A one-dimensional cluster A₂BC with contact forces

The real line holds two bosons A of mass 9, one particle B of mass 1 and one particle C of mass 3. H = Σpᵢ²/2mᵢ + Σgᵢⱼδ(xᵢ − xⱼ) over six pairs (ħ = 1), where g(AA) = 1, g(AB) = −2, g(AC) = −2 and g(BC) = 2. Is A₂BC stable, and where is the bottom E of its spectrum?

Decimal bounds, including those on the margin of stability, are rounded outwards (lower ones down, upper ones up). Percentages come from the printed bounds.

A pair of reduced mass μ has the cusp exp(−κ|x|), with κ = −μg: κ(AA) = −1 × 9/2 = −9/2, κ(AB) = 2 × 9/10 = 9/5, κ(AC) = 2 × 9/4 = 9/2 and κ(BC) = −2 × 3/4 = −3/2. So AB is bound at −½ × 9/5 × 2 = −9/5 and AC is bound at −½ × 9/2 × 2 = −9/2.

Hall–Post: the internal kinetic energy is the sum of the pairs' relative ones with weights (mᵢ + mⱼ)/22, and each weight divides that pair's energy. Dropping the AA and BC repulsion leaves E ≥ −2 × (9/5)/(5/11) − 2 × (9/2)/(6/11) = −1221/50 = −24.4200.

Barta: E is at least the least Hψ/ψ of any positive ψ. The product ψ of the six cusps cancels every δ, and decays in each gap at the rate a = Σκ of the pairs spanning it. With vᵢ = −∂ᵢ ln ψ/mᵢ, the six orderings up to reflection have
ordering | a | v | Hψ/ψ = −Σ½mv² | probability
AABC | 9/5, 63/5, 15/2 | −1/5, −6/5, 51/10, 5/2 | −9/50 − 162/25 − 2601/200 − 75/8 = −726/25 | 7/2853
AACB | 9/5, 63/5, 21/10 | −1/5, −6/5, 7/2, 21/10 | −9/50 − 162/25 − 147/8 − 441/200 = −681/25 | 25/2853
ABAC | 9/5, 3/10, 15/2 | −1/5, 3/2, −4/5, 5/2 | −9/50 − 9/8 − 72/25 − 75/8 = −339/25 | 98/951
ABCA | 9/5, 3/10, 9/5 | −1/5, 3/2, −1/2, 1/5 | −9/50 − 9/8 − 3/8 − 9/50 = −93/50 | 1225/2853
ACAB | 9/5, 3/10, 21/10 | −1/5, 1/2, −1/5, 21/10 | −9/50 − 3/8 − 9/50 − 441/200 = −147/50 | 350/951
BAAC | 21/10, 3/10, 15/2 | −21/10, 1/5, −4/5, 5/2 | −441/200 − 9/50 − 72/25 − 75/8 = −366/25 | 28/317
The least value, in AABC, proves E ≥ −726/25 = −29.0400. The probabilities go as 1/Πa, and averaging gives E ≤ −15473/3170 ≤ −4.8810.

The v need not be a gradient. Squaring ∂ᵢ + mᵢvᵢ proves E ≥ −max Σ½mv² whenever the separation speeds of two neighbours, before and after their exchange, add up to at least −2g: −2 for AA, 4 for AB, 4 for AC and −4 for BC. The optimum rounds to this, with v reversed and negated in mirror images.
ordering | v | Σ½mv²
AABC | 0, −0.78, 3.86, 1.07 | 11.90495
AACB | 0, −0.88, 2.28, 1.07 | 11.85485
ABAC | −0.92, 0.72, 0.08, 2.28 | 11.8944
ABCA | −1.02, 1.31, −0.69, 1.11 | 11.79845
ACAB | −1.11, 0, 0.84, 2.51 | 11.8697
BAAC | −2.12, 0.24, −0.72, 2.17 | 11.90255
In BAAC, for instance, BA has 2.36 + 1.64 = 4 with ABAC, AA has 2 × (−0.96) = −1.92 and AC has 2.89 + 1.11 = 4 with BACA. Hence E ≥ −11.90495.

For an upper bound, let the rate in a gap depend freely on the two groups that it separates: a = 5.6 for A–ABC, 2.2 for B–A₂C, 6.7 for C–A₂B, 10.7 for A₂–BC and 4.5 for AB–AC.
ordering | probability, rounded to sum to 1 | v | Σ½mv² | contacts Σga
AABC | 0.0443 | −28/45, −17/30, 4, 67/30 | 18.67 | 5.6 − 21.4 + 13.4 = −2.4
AACB | 0.1350 | −28/45, −17/30, 17/6, 2.2 | 17.65 | 5.6 − 21.4 + 4.4 = −11.4
ABAC | 0.1054 | −28/45, 1.1, −11/45, 67/30 | 10.10 | −11.2 − 9 − 13.4 = −33.6
ABCA | 0.1261 | −28/45, 1.1, −11/30, 28/45 | 4.291 | −11.2 + 9 − 11.2 = −13.4
ACAB | 0.3209 | −28/45, 11/30, 23/90, 2.2 | 4.658 | −11.2 − 9 − 4.4 = −24.6
BAAC | 0.2683 | −2.2, −23/90, −11/45, 67/30 | 10.46 | −4.4 + 4.5 − 13.4 = −13.3
The unrounded entries give E ≤ −9.2220, and sums of 3, 8 and 24 such functions, with identical particles told apart and then symmetrized, give −9.3240, −9.7256 and −9.8449 (1.4 s).

Against E ≤ −9.8449, relative gaps are 148% for Hall–Post, 195% for Barta and 21% for the unrounded v, whose bound is −11.8773 (10 ms). Dropping the AA repulsion lowers that to −13.278. Dropping the BC repulsion lowers that to −14.868. Uncertified, the optimum's multipliers (and the trial state) give probability 0.204 (0.302) to ACAB, 0.315 (0.262) to BAAC and 0.258 (0.170) to AACB, the trial state's three likeliest orderings, while ⟨δ⟩ is under 0.01 (1.82) for AA, 1.79 (1.78) for AB, 4.64 (4.16) for AC and 0.99 (1.14) for BC.

The same bound on the fragments gives thresholds of at least −9.8248 for B + A₂C, −63/10 for AB + AC, at least −4.8623 for A + ABC, at least −4.8090 for C + A₂B and 0 for A₂ + BC. So A₂BC is stable, by at least 0.0201, or about 0.20% of |E|.